Weighted clusters for the spin-3/2 bilinear-biquadratic model on the pyrochlore lattice, b = −0.25

Spins 3/2 sit on the infinite pyrochlore lattice (corner-sharing tetrahedra). Its 3D cell has four sites (A1 to A4), and A2(0,0,−1) is A2 shifted by (0,0,−1) cells. Each cell's twelve bonds are equivalent, with J = 1: A1–A2, A1–A2(0,0,−1), A1–A3, A1–A3(1,0,0), A1–A4, A1–A4(0,1,0), A2–A3, A2–A3(1,0,1), A2–A4, A2–A4(0,1,1), A3–A4, A3–A4(−1,1,0).
H = Σ J [Sᵢ·Sⱼ + b (Sᵢ·Sⱼ)²] counts each bond once, with b = −0.25 and ħ = 1. Bound the ground-state energy per site, e.

Bounds are rounded outwards (lower ones down, upper ones up). Gaps and percentages come from the printed numbers.

Let c be the mean of ⟨S·S⟩ over the bonds and q that of ⟨(S·S)²⟩ over the bonds. Then e = 3c − 0.75 q. One bond has S·S = −15/4, −11/4, −3/4, 9/4 at total spin 0, 1, 2, 3, with levels −7.265625, −4.640625, −0.890625, 0.984375. Term by term, e ≥ −3 × 7.265625 > −21.7969.

Any state bounds e from above. These repeat a unit along the given cell vectors, perhaps with commuting or disjoint gates on top, so that interval arithmetic can evaluate them on the infinite lattice.
optimized unit | repeated by | e ≤
four unentangled spins | (1,0,0) (0,1,0) (0,0,1) | −7.1718
two 8-site clusters | (1,1,1) (1,0,2) (1,−1,−1) | −7.7257
one 8-site cluster joined by four 2-site gates | (1,0,0) (1,−1,1) (0,1,1) | −7.9205

For Anderson's cluster bound, spread one cell's total couplings, 12 for c and −3 for q, over the matching terms in a cluster, to make an operator W. Averaged over its symmetry copies, ⟨W⟩ = 4e in the ground state, so e ≥ λ/4 for its lowest eigenvalue λ. The weights can be tuned, and other terms added with weights that cancel over equivalent places, since neither changes that average. These are five of 17 clusters tried with tuned weights, each the best trade-off of bound and simplicity in its size range, except IV, picked as a weaker contrast:
I, a triangle: A1, A2, A4
II, A1 with four of its six neighbours: A1, A2(0,0,−1), A3(1,0,0), A4(0,1,0), A2
III, A1 with five of its six neighbours: A1, A2(0,0,−1), A3(1,0,0), A4(0,1,0), A3, A4
IV, a hexagon: A1, A2, A3(1,0,1), A1(1,0,1), A2(1,0,0), A3(1,0,0)
V, A1 with its six neighbours: A1, A2, A3, A4, A2(0,0,−1), A3(1,0,0), A4(0,1,0)

The table has certified lower bounds on e, with the number of free weights in brackets. The gap is from a row's best bound to the best trial state's energy, relative to 4.4049, that state's depth below the infinite-temperature energy −3.515625.
cluster | sites | bonds | equal weights | tuned weights | added pair terms | added four-site terms | gap | seconds
I | 3 | 3 | −10.3594 | none free | none free | not run | 55% | <0.1
II | 5 | 7 | −10.3804 | −9.4885 (8) | none free | −9.4885 (9) | 36% | 0.3
III | 6 | 9 | −10.1971 | −9.0612 (10) | −9.0612 (12) | −9.0272 (23) | 25% | 1
IV | 6 | 6 | −15.7871 | none free | none free | none free | 179% | <0.1
V | 7 | 12 | −9.3568 | −8.6643 (2) | none free | not run | 17% | 2
On V, tuned weights close 48% of the gap from −9.3568 and added pair terms none. The 5 sites of II beat the 6 of IV by 6.2986.

Number the sites of V from 1 to 7. Each row's terms share its weight evenly.
for | terms | equal weight | mean in a ground state of that W | tuned weight
c | 1–2, 1–3, 1–4, 1–5, 1–6, 1–7 | 6 | −0.983 | 7.43
c | 2–3, 2–4, 3–4, 5–6, 5–7, 6–7 | 6 | −1.245 | 4.57
q | 1–2, 1–3, 1–4, 1–5, 1–6, 1–7 | −1.5 | 7.295 | −3.63
q | 2–3, 2–4, 3–4, 5–6, 5–7, 6–7 | −1.5 | 8.748 | 0.63
Equal weights let q be 7.295 on 1–2 but 8.748 on the equivalent 2–3. Tuning gives these two terms the weights −0.61 and 0.11, and both means become 7.511 in a mixture of the tuned W's lowest states. For total Sᶻ = 1/2, 3/2, 5/2, 7/2, 9/2, W's lowest levels are −34.6595, −34.6595, −34.6361, −34.6361, −34.6361, and no other sector goes below the least of them. With these rounded weights, interval Cholesky factorization proves W ≥ −34.6595, so e ≥ −8.6649. The table's −8.6643 comes from a separate certificate, with the weights tuned to seven decimals.

The best lower bound is the table's entry for V with tuned weights, whose certificate isn't printed. So −8.6643 ≤ e ≤ −7.9205, which is 0.7487 to 1.4925 below the unentangled state's −7.1718.
uncertified mean | optimum of cluster V | best trial state | difference × coefficient in e
c | −1.0104 | −0.9194 | 0.2730
q | 7.5107 | 6.8833 | 0.4706
The last column adds up to 0.7436, which differs from cluster V's gap of 0.7438 owing to rounding.

Retuning cluster III, without added terms, at other values of b gives these bounds, beside its uncertified means:
b | e ≥ | c | q
−0.85 | −23.1832 | −1.04 | 7.86
−0.65 | −18.4676 | −1.05 | 7.86
−0.45 | −13.7575 | −1.06 | 7.84
−0.05 | −4.5274 | −1.16 | 7.01
0.15 | −1.7106 | −1.13 | 3.73
0.55 | 2.5988 | −1.08 | 3.54
Used as a trial state at another b, the original ground state has energy e + (3q)(b + 0.25), which can't be below that row's bound. Since e ≤ −7.9205, b = −0.05 gives q ≥ (−4.5274 + 7.9205)/0.6 ≥ 5.655 and b = −0.85 gives q ≤ (−23.1832 + 7.9205)/(−1.8) ≤ 8.480.